Frustrating spins 1/2 and 1 on a triangulated polyhedron with 10 vertices

Sites 1, 5, 7, 9 have spin s = 1; sites 2, 3, 4, 6, 8, 10 have spin s = 1/2. H = Σ J Sᵢ·Sⱼ over 24 bonds:
J = 1 on 1–2, 2–3, 2–4, 2–5, 6–10, 7–10, 8–10, 9–10
J = −1 on 3–6, 3–9, 4–8, 4–9, 5–6, 5–8
J = x on 1–3, 1–4, 3–4, 3–5, 4–5, 6–7, 6–8, 6–9, 7–8, 8–9
As x rises from 0, bound the first point x* at which the ground state's total spin changes.

Bounds are rounded outwards (lower ones down, upper ones up), and the intercepts and slopes of the states' lines are rounded up. Percentages come from the printed bounds.

Write H = A + xB. For x ≤ 0, Lieb–Mattis applies to the sublattices {1,3…9} and {2,10}, of spins 4×1 + 4×1/2 = 6 and 2×1/2 = 1, so S = 5. Let E be the lowest energy with S = 5, and F that of the other 7 sectors. Certified diagonalization (<0.1 s) gives, at x = 0:
S | multiplets | energy ≥ | slope ⟨B⟩ ≤
1 | 250 | −4.404 | −0.566
2 | 276 | −5.075 | 0.963
3 | 204 | −5.600 | 2.294
4 | 107 | −6.020 | 3.465
5 | 39 | −6.365 | 4.488
6 | 9 | −3.001 | 4.501
7 | 1 | 0.499 | 4.501
The one sector left out has energy ≥ −3.928.

Split B into solvable pieces, with S(…) summing spins:
  0.5 S₃·S(1,4,5) ≥ −0.5×(1/2)×(5/2 + 1) = −0.875; likewise S₄·S(1,3,5), S₆·S(7,8,9) and S₈·S(6,7,9)
  0.5 S₃·S(1,5) ≥ −0.5×(1/2)×(2 + 1) = −0.75; likewise S₄·S(1,5), S₆·S(7,9) and S₈·S(7,9)
Pairs in several pieces get their full J: 2×0.5 = 1 on 1–3, 3–4, 3–5 (and pairs equivalent by symmetry). So B ≥ −4×0.875 − 4×0.75 = −6.5. By Weyl, F ≥ −6.02 − 6.5x while E's state at x = 0 gives E ≤ −6.364 + 4.488x, so x* ≥ 0.344/10.988 ≥ 0.0313.

E and F are concave, so they lie above their chords and below their states' lines ⟨A⟩ + x⟨B⟩. The spin holds while one of E's lines is under F's chords, and has changed once one of F's lines is under E's chords. A coarse scan first finds the spin changed at x = 0.5, so start there.
x = 0.5: E ≥ −4.125 with line −6.36 + 4.472x, and F ≥ −6.01 (S = 0) with line −3.443 − 5.132x.
  −6.364 + 4.488x minus F's chord is −0.344 at 0 and 1.89 at 0.5, so x* ≥ 0.5×0.344/2.234 ≥ 0.076.
  −3.443 − 5.132x minus E's chord is 2.922 at 0 and −1.884 at 0.5, so x* ≤ 0.5×2.922/4.806 ≤ 0.31.
x = 0.2: E ≥ −5.468 with line −6.364 + 4.484x, and F ≥ −5.388 (S = 4) with line −5.941 + 2.773x.
  [0, 0.2] is safe: at worst, at 0.2, −5.467 < −5.388.
  −6.364 + 4.484x minus F's chord is −0.0792 at 0.2 and 1.888 at 0.5, so x* ≥ 0.2 + 0.3×0.0792/1.9672 ≥ 0.212.
  −5.941 + 2.773x minus E's chord is 0.0816 at 0.2 and −0.4295 at 0.5, so x* ≤ 0.2 + 0.3×0.0816/0.5111 ≤ 0.248.
x = 0.27: E ≥ −5.154 with line −6.364 + 4.482x, and F ≥ −5.215 (S = 3) with line −5.329 + 0.425x.
  −6.364 + 4.482x minus F's chord is −0.0796 at 0.2 and 0.06114 at 0.27, so x* ≥ 0.2 + 0.07×0.0796/0.14074 ≥ 0.2395.
  −5.941 + 2.773x minus E's chord is 0.0816 at 0.2 and −0.03829 at 0.27, so x* ≤ 0.2 + 0.07×0.0816/0.11989 ≤ 0.2477.
x = 0.245: E ≥ −5.2661 with line −6.3642 + 4.4825x, and F ≥ −5.267 (S = 4) with line −5.8977 + 2.5748x.
  −6.3642 + 4.4825x minus F's chord is −0.0797 at 0.2 and 0.0010125 at 0.245, so x* ≥ 0.2 + 0.045×0.0797/0.0807125 ≥ 0.2444.
  −5.8977 + 2.5748x minus E's chord is 0.08526 at 0.2 and −0.000774 at 0.245, so x* ≤ 0.2 + 0.045×0.08526/0.086034 ≤ 0.2446.

So 0.2444 ≤ x* ≤ 0.2446. The width is 0.082% of the lower end, and Weyl's bound reached 13% of that end. To first order in x, S = 4 would cross at (−6.02 + 6.365)/(4.488 − 3.465) ≈ 0.337. Classical spins start to cant near 0.239. Further diagonalization finds a ground state with S = 4 at x = 0.246; S = 0 at x = 0.5, 1, 1.5, 2, 3, 5 and 10.